Replacing the long-range repulsion in a 12-dot piece of the triangular lattice by a short-range lower bound

The dots, with one orbital each, lie on a triangular grid:

 1   2
   3   4   5   6   7
         8   9  10
          11      12

The 19 nearest-neighbour bonds are 1–2–…–7, 8–9–10, 1–3, 2–4, 4–8, 5–8, 5–9, 6–9, 6–10, 7–10, 8–11, 9–11 and 10–12. The Hamiltonian is H = −t Σ hᵢⱼ + U Σ nᵢ↑nᵢ↓ + Σ Vᵢⱼnᵢnⱼ, where hᵢⱼ = Σσ (c†ᵢσ cⱼσ + h.c.) hops along a bond. Here t = 1 and U = 6, so energies are in units of t. The last sum has each pair of dots once. At r spacings apart, Vᵢⱼ is 1.6/r rounded to 0.01.

E₀ is the lowest energy of this finite extended Hubbard model with four electrons. How much of the repulsion can a short-range model keep, while staying below it as an operator?

Bounds are rounded outwards (lower ones down, upper ones up), and the uniform repulsion W is rounded down. Errors come from the printed numbers.

Up to one-body terms the repulsion is ½Σᵢⱼ Vᵢⱼnᵢnⱼ, with Vᵢᵢ = U. Some of its rows are:
dot 1: 6.00, 1.60, 1.60, 0.92, 0.60, 0.44, 0.35, 0.60, 0.46, 0.37, 0.44, 0.31
dot 2: 1.60, 6.00, 1.60, 1.60, 0.92, 0.60, 0.44, 0.80, 0.60, 0.46, 0.53, 0.37
dot 3: 1.60, 1.60, 6.00, 1.60, 0.80, 0.53, 0.40, 0.92, 0.60, 0.44, 0.60, 0.37
dot 4: 0.92, 1.60, 1.60, 6.00, 1.60, 0.80, 0.53, 1.60, 0.92, 0.60, 0.80, 0.46
dot 5: 0.60, 0.92, 0.80, 1.60, 6.00, 1.60, 0.80, 1.60, 1.60, 0.92, 0.92, 0.60
dot 6: 0.44, 0.60, 0.53, 0.80, 1.60, 6.00, 1.60, 0.92, 1.60, 1.60, 0.80, 0.80

Put xᵢ = nᵢ − ρᵢ, with ρ = (0.43, 0.44, 0.44, 0.38, 0.27, 0.36, 0.28, 0.29, 0.39, 0.42, 0.16, 0.14) rounded from the density of H's numerical ground state and adjusted so that Σxᵢ = 0; all eigenvalues below are on such neutral vectors. If V − W is positive semidefinite on them, dropping ½x·(V − W)x can only lower the energy. This is Onsager's argument, and it leaves the repulsion W and a one-body potential. The simpler model's ground state, tried in the full H, also gives an upper bound. A uniform on-site W can be as large as V's least eigenvalue, 3.769, whose charge pattern is (0.17, −0.19, −0.21, 0.50, −0.39, 0.12, 0.11, −0.21, 0.47, −0.41, −0.09, 0.15). With W = 3.76, the dropped term's mean in H's numerical ground state is spread over V's eigenvectors as follows.

eigenvalue v | ⟨x²⟩ along it | ½(v − 3.76)⟨x²⟩
3.769 | 0.3437 | 0.002
3.909 | 0.3353 | 0.025
3.920 | 0.2968 | 0.024
4.203 | 0.2855 | 0.063
4.391 | 0.3278 | 0.103
4.403 | 0.3457 | 0.111
4.772 | 0.2607 | 0.132
5.111 | 0.2157 | 0.146
5.809 | 0.1894 | 0.194
6.769 | 0.1478 | 0.222
8.740 | 0.0803 | 0.200

A small semidefinite program then chooses, for each of three ranges, a W that is positive semidefinite on neutral vectors and makes that mean nearly least, and V − W ⪰ 0 is checked exactly after rounding. The longest-ranged W is not shown. The table has each entry where some W isn't 0.

dot or pair | V | W on-site | W up to one bond
1 | 6.00 | 3.95 | 5.34
2 | 6.00 | 4.28 | 5.13
3 | 6.00 | 4.30 | 4.91
4 | 6.00 | 3.36 | 4.52
5 | 6.00 | 3.66 | 4.40
6 | 6.00 | 3.88 | 4.97
7 | 6.00 | 4.30 | 5.02
8 | 6.00 | 3.85 | 4.66
9 | 6.00 | 3.65 | 4.66
10 | 6.00 | 3.62 | 4.89
11 | 6.00 | 4.25 | 4.97
12 | 6.00 | 4.41 | 4.79
1–2 | 1.60 | 0 | 0.93
1–3 | 1.60 | 0 | 0.81
2–3 | 1.60 | 0 | 0.74
2–4 | 1.60 | 0 | 0.55
3–4 | 1.60 | 0 | 0.40
4–5 | 1.60 | 0 | 0.43
4–8 | 1.60 | 0 | 0.37
5–6 | 1.60 | 0 | 0.45
5–8 | 1.60 | 0 | 0.33
5–9 | 1.60 | 0 | 0.36
6–7 | 1.60 | 0 | 0.72
6–9 | 1.60 | 0 | 0.48
6–10 | 1.60 | 0 | 0.63
7–10 | 1.60 | 0 | 0.66
8–9 | 1.60 | 0 | 0.46
8–11 | 1.60 | 0 | 0.65
9–10 | 1.60 | 0 | 0.51
9–11 | 1.60 | 0 | 0.61
10–12 | 1.60 | 0 | 0.56

Each interacting model's energy is certified by Cholesky factorization in every spin sector, in about 2.2 s. The best determinant found, which breaks spin symmetry with |n↑ − n↓| up to 0.31, gives −5.397, which is 0.580 above the last row's upper bound. Errors are measured from that bound, as shares of this correlation energy.

W | largest eigenvalue of V − W | dropped term's mean in H's state | Σ⟨nᵢ↑nᵢ↓⟩ in the simpler model | E₀ ≥ | E₀ ≤ | lower bound's error
none (Hartree) | 8.74 | 6.540 | 0.46 | −13.427 | −2.652 | 1284%
uniform on-site | 4.98 | 1.222 | 0.15 | −7.288 | −5.853 | 226%
on-site | 4.75 | 0.987 | 0.15 | −7.034 | −5.885 | 182%
up to one bond | 2.22 | 0.285 | 0.14 | −6.275 | −5.964 | 51%
up to two bonds | 0.69 | 0.101 | 0.14 | −6.081 | −5.975 | 18%
all of V | 0.00 | 0.000 | 0.14 | −5.978 | −5.977 | –

Cutting V off in the fluctuations x, while keeping the one-body potential, isn't safe. Taking U alone or U and the bonds' Vᵢⱼ as W leaves least eigenvalues of −2.23 and −2.48 in V − W, and gives energies of about −4.088 and −5.742, both above E₀.